The equation of state of the attractive Hubbard model on a chain with pentagons and four sites per cell

Spin-½ electrons move on an infinite one-dimensional lattice with sites A, B, C and D in each cell. Each cell's bonds, with the far end's cell offset in brackets, are of three types:
  α: A–C, B–D
  β: B–C, C–B(1)
  γ: A–A(1), D–D(1)
Each site has three bonds.

  H = −Σ_bonds t T_ij + Σ_sites U d_i,

with T_ij = Σ_σ (c†_iσ c_jσ + h.c.), n_i = n_i↑ + n_i↓ and d_i = n_i↑ n_i↓. Here t = 1 and U = −8. Let e(n) be the ground-state energy per site at n electrons per site. What do bounds on it prove about the chemical potential, the charge gap at n = 3/2 and phase separation?

Bounds are rounded outwards (lower ones down, upper ones up), and the lines' intercepts down. Percentages come from the printed numbers.

Lower bounds come from Anderson's argument. In a symmetry-averaged state equivalent terms have equal means, so one cell of H − μ Σ n_i has the same mean as any cluster operator h with the same total coefficient for each type of term. That mean is at least the lowest level of h over all particle numbers. The equivalent sites are A ~ D and B ~ C. The coefficients are optimized on the sites A0 C0 A1 B1, and then on A0 B0 C0 D0 A1 B1 C1 D1, there with T_ij and S_i·S_j allowed on further pairs (S_i the spin at i), in 7 s a point. Sites are named by position, so B1 is site B of cell 1. Upper bounds are from matrix-product states of bond dimension up to 56. The gap between the two is given relative to the energy that the upper bound gains over uncorrelated sites, filled at random so as to minimize just the on-site terms.

At n = 3/2, with sites numbered from 1 as listed, the coefficients on four sites, at μ = −3.04, round to
  h = −2 T_12 − 2 T_24 − 2 T_13 − 14.91 d_1 − 1.09 d_3 − 14.91 d_2 − 1.09 d_4 + 6.22 n_1 − 0.14 n_3 + 6.22 n_2 − 0.14 n_4.
With 0, 1, 2, … electrons the lowest levels are about 0.00, −0.92, −4.61, −5.45, −7.81, −7.41, −8.006, −7.10, −7.68. The proved minimum gives e ≥ [−8.0061 − 3.04 × 6]/4 ≥ −6.562.

The table's other lower bounds, including all those on 8 sites, come from separate certificates that are not shown. Unless stated otherwise, what follows uses the better lower bound in each row. Each certificate holds at every density, as a line of slope μ below e(n).
n | lower bound, 4 sites | lower bound, 8 sites | upper bound | uncorrelated sites | gap | the better bound's line
1/4 | −1.281 | −1.249 | −1.170 | −1.000 | 46% | −0.002 − 4.99n
1/2 | −2.562 | −2.491 | −2.300 | −2.000 | 64% | −0.091 − 4.8n
3/4 | −3.763 | −3.605 | −3.384 | −3.000 | 58% | −0.311 − 4.393n
1 | −4.942 | −4.668 | −4.418 | −4.000 | 60% | −0.538 − 4.13n
5/4 | −5.763 | −5.631 | −5.399 | −5.000 | 58% | −1.239 − 3.514n
3/2 | −6.562 | −6.485 | −6.305 | −6.000 | 59% | −1.9 − 3.057n
7/4 | −7.281 | −7.244 | −7.166 | −7.000 | 47% | −1.945 − 3.028n
Exactly, e(0) = 0 and e(2) = −8.

Since e is convex, its slopes on either side of n lie between those of any chords to a lower and a higher density. The best chords give:
  n = 1/4: μ ≥ (−1.249 − 0)/0.25 ≥ −5.00 and μ ≤ (−3.384 + 1.249)/0.5 ≤ −4.27
  n = 1/2: μ ≥ (−2.491 − 0)/0.5 ≥ −4.99 and μ ≤ (−5.399 + 2.491)/0.75 ≤ −3.87
  n = 3/4: μ ≥ (−3.605 − 0)/0.75 ≥ −4.81 and μ ≤ (−6.305 + 3.605)/0.75 ≤ −3.60
  n = 1: μ ≥ (−4.668 + 1.170)/0.75 ≥ −4.67 and μ ≤ (−8 + 4.668) ≤ −3.33
  n = 5/4: μ ≥ (−5.631 + 2.300)/0.75 ≥ −4.45 and μ ≤ (−8 + 5.631)/0.75 ≤ −3.15
  n = 3/2: μ ≥ (−6.485 + 4.418)/0.5 ≥ −4.14 and μ ≤ (−8 + 6.485)/0.5 ≤ −3.03
  n = 7/4: μ ≥ (−7.244 + 5.399)/0.5 ≥ −3.69 and μ ≤ (−8 + 7.244)/0.25 ≤ −3.02
The charge gap at n = 3/2, the jump of the slope, is at most −3.03 + 4.14 = 1.11. Chords cannot show that it is positive.

If two densities coexist, e is linear between them. That rules out these pairs, and any that enclose them:
  0 and 1: mixed with weights 3/4 and 1/4, they have energy at least −1.167, but e(1/4) ≤ −1.170;
  1/4 and 3/2: mixed with weights 3/5 and 2/5, they have energy at least −3.344, but e(3/4) ≤ −3.384;
  1/2 and 7/4: mixed with weights 2/5 and 3/5, they have energy at least −5.343, but e(5/4) ≤ −5.399;
  3/4 and 2: mixed with weights 2/5 and 3/5, they have energy at least −6.242, but e(3/2) ≤ −6.305.

At a given μ the density minimizes e − μn. A line a + sn and a trial value Φ of e − μn then require a + (s − μ)n ≤ Φ.
  At μ = −4.6 the state with n = 1/4 reaches −0.020, so n ≥ (−0.020 + 0.002)/(−4.99 + 4.6) ≥ 0.04 and n ≤ (−0.020 + 0.538)/(−4.13 + 4.6) ≤ 1.11.
  At μ = −4.2 the state with n = 3/4 reaches −0.234, so n ≥ (−0.234 + 0.002)/(−4.99 + 4.2) ≥ 0.29 and n ≤ (−0.234 + 1.900)/(−3.057 + 4.2) ≤ 1.46.
  At μ = −3.8 the state with n = 5/4 reaches −0.649, so n ≥ (−0.649 + 0.311)/(−4.393 + 3.8) ≥ 0.56 and n ≤ (−0.649 + 1.945)/(−3.028 + 3.8) ≤ 1.68.
  At μ = −3.4 the state with n = 7/4 reaches −1.216, so n ≥ (−1.216 + 0.538)/(−4.13 + 3.4) ≥ 0.92 and n ≤ (−1.216 + 1.945)/(−3.028 + 3.4) ≤ 1.96.